Testing the harmonic approximation for a well between two plateaus

(a) A particle on the line has H = −d²/dx² + V with V = (1/4) tanh³x + 20 tanh²x (ħ²/2m = 1). E₀ is its lowest energy. Let C be the estimate of E₀ from the harmonic approximation at the minimum of V. Prove or refute the claim E₀ ≥ C.
(b) As in (a), with V = (1/2) tanh³x + 20 tanh²x.
(c) As in (a), with V = 9 tanh³x + 20 tanh²x.

Bounds are rounded outwards (lower ones down, upper ones up), and in the proof C is rounded towards E₀. Gaps and percentages come from the rounded numbers as printed.

(a) Put t = tanh x ∈ (−1, 1), so that t′ = 1 − t² and V = t³/4 + 20t², which tends to 79/4 on the left and 81/4 on the right.

V has its least value 0 at t = 0, where its second derivative in x is 40. So C = √20 = 2√5 > 4.47213.

Take ψ = φ = sech⁴x, so that ψ′/φ = −4t. Averaging over the normalized φ², (n + 8)⟨tⁿ⁺¹⟩ = n⟨tⁿ⁻¹⟩, so ⟨t²⟩ = 1/9 and ⟨t³⟩ = 0. Then
  kinetic = ⟨16t²⟩ = 16/9
  potential = ⟨t³/4 + 20t²⟩ = 20/9
and E₀ ≤ 16/9 + 20/9 = 4. That is less than C, so the claim is false.

A valid lower bound. For real W(x), integrating ‖ψ′ + Wψ‖² by parts gives H = A†A + U, with A = d/dx + W and U = V + W′ − W². As A†A ≥ 0, E₀ ≥ inf U, and a number lies under U if the difference can be written with no negative term. With W = kt² + bt + a, U = −k²t⁴ + (−2bk − 2k + 1/4)t³ + (−2ak − b² − b + 20)t² + (2k − 2ab)t + b − a², and inf U is largest near a = 0.00625, b = 4.00 and k = 0.0250. For W = t²/40 + 4t + 1/160,
  W′ = −t³/20 − 4t² + t/20 + 4 and W² = t⁴/1600 + t³/5 + 51201t²/3200 + t/20 + 1/25600
  U = −t⁴/1600 − t²/3200 + 102399/25600
  U − 4095/1024 = −t⁴/1600 − t²/3200 + 3/3200 = (1 − t²)(t²/1600 + 3/3200) ≥ 0
so E₀ ≥ 4095/1024 > 3.99902.

So 3.99902 ≤ E₀ ≤ 4.00000, a gap of 0.025% of the zero-point energy. Numerically (uncertified) E₀ ≈ 3.999907. On the same scale the lower bound misses it by 0.022%, and the upper by 0.0023%. C ≈ 4.472136 lies above the numerical E₀ by 12% of that scale.

(b) Put t = tanh x ∈ (−1, 1), so that t′ = 1 − t² and V = t³/2 + 20t², which tends to 39/2 on the left and 41/2 on the right.

V has its least value 0 at t = 0, where its second derivative in x is 40. So C = √20 = 2√5 > 4.472.

Take ψ = φ = sech⁴x, so that ψ′/φ = −4t. Averaging over the normalized φ², (n + 8)⟨tⁿ⁺¹⟩ = n⟨tⁿ⁻¹⟩, so ⟨t²⟩ = 1/9 and ⟨t³⟩ = 0. Then
  kinetic = ⟨16t²⟩ = 16/9
  potential = ⟨t³/2 + 20t²⟩ = 20/9
and E₀ ≤ 16/9 + 20/9 = 4. That is less than C, so the claim is false.

A valid lower bound. With W = bt³ + at, U = −b²t⁶ − (2ab + 3b)t⁴ + t³/2 + (−a² − a + 3b + 20)t² + a, and inf U is largest near a = 3.97 and b = −0.0437. For W = 119t/30 − 13t³/300,
  W′ = 13t⁴/100 − 1229t²/300 + 119/30 and W² = 169t⁶/90000 − 1547t⁴/4500 + 14161t²/900
  U = −169t⁶/90000 + 533t⁴/1125 + t³/2 + 38t²/225 + 119/30
  U − 119/30 = (225/608)t²(t + 152/225)² + (169/90000)t⁴(t + 1)(1 − t) + 38697t⁴/380000 ≥ 0
so E₀ ≥ 119/30 > 3.966.

So 3.966 ≤ E₀ ≤ 4.000, a gap of 0.85% of the zero-point energy. Numerically (uncertified) E₀ ≈ 3.9996. On the same scale the lower bound misses it by 0.84%, and the upper by 0.010%. C ≈ 4.4721 lies above the numerical E₀ by 12% of that scale.

(c) Put t = tanh x ∈ (−1, 1), so that t′ = 1 − t² and V = 9t³ + 20t², which tends to 11 on the left and 29 on the right.

V has its least value 0 at t = 0, where its second derivative in x is 40. So C = √20 = 2√5 > 4.472.

Take ψ = φ = e^(−x/2) sech⁴x, so that ψ′/φ = −4t − 1/2. Averaging over the normalized φ², (n + 8)⟨tⁿ⁺¹⟩ = n⟨tⁿ⁻¹⟩ − ⟨tⁿ⟩, so ⟨t⟩ = −1/8, ⟨t²⟩ = 1/8 and ⟨t³⟩ = −3/80. Then
  kinetic = ⟨16t² + 4t + 1/4⟩ = 2 − 1/2 + 1/4 = 7/4
  potential = ⟨9t³ + 20t²⟩ = −27/80 + 5/2 = 173/80
and E₀ ≤ 7/4 + 173/80 = 313/80 < 3.913. That is less than C, so the claim is false.

A valid lower bound. With W = kt² + bt + a, U = −k²t⁴ + (−2bk − 2k + 9)t³ + (−2ak − b² − b + 20)t² + (2k − 2ab)t + b − a², and inf U is largest near a = 0.232, b = 3.85 and k = 0.936. For W = 23t²/25 + 96t/25 + 6/25,
  W′ = −46t³/25 − 96t²/25 + 46t/25 + 96/25 and W² = 529t⁴/625 + 4416t³/625 + 9492t²/625 + 1152t/625 + 36/625
  U = −529t⁴/625 + 59t³/625 + 608t²/625 − 2t/625 + 2364/625
  U − 189/50 = (2/1875)(t − 3/2)² + t²(t + 1)(588/625 − 529t/625) + 58t²/1875 ≥ 0
so E₀ ≥ 189/50 = 3.78.

So 3.780 ≤ E₀ ≤ 3.913, a gap of 3.4% of the zero-point energy. Numerically (uncertified) E₀ ≈ 3.8691. On the same scale the lower bound misses it by 2.3%, and the upper by 1.1%. C ≈ 4.4721 lies above the numerical E₀ by 16% of that scale.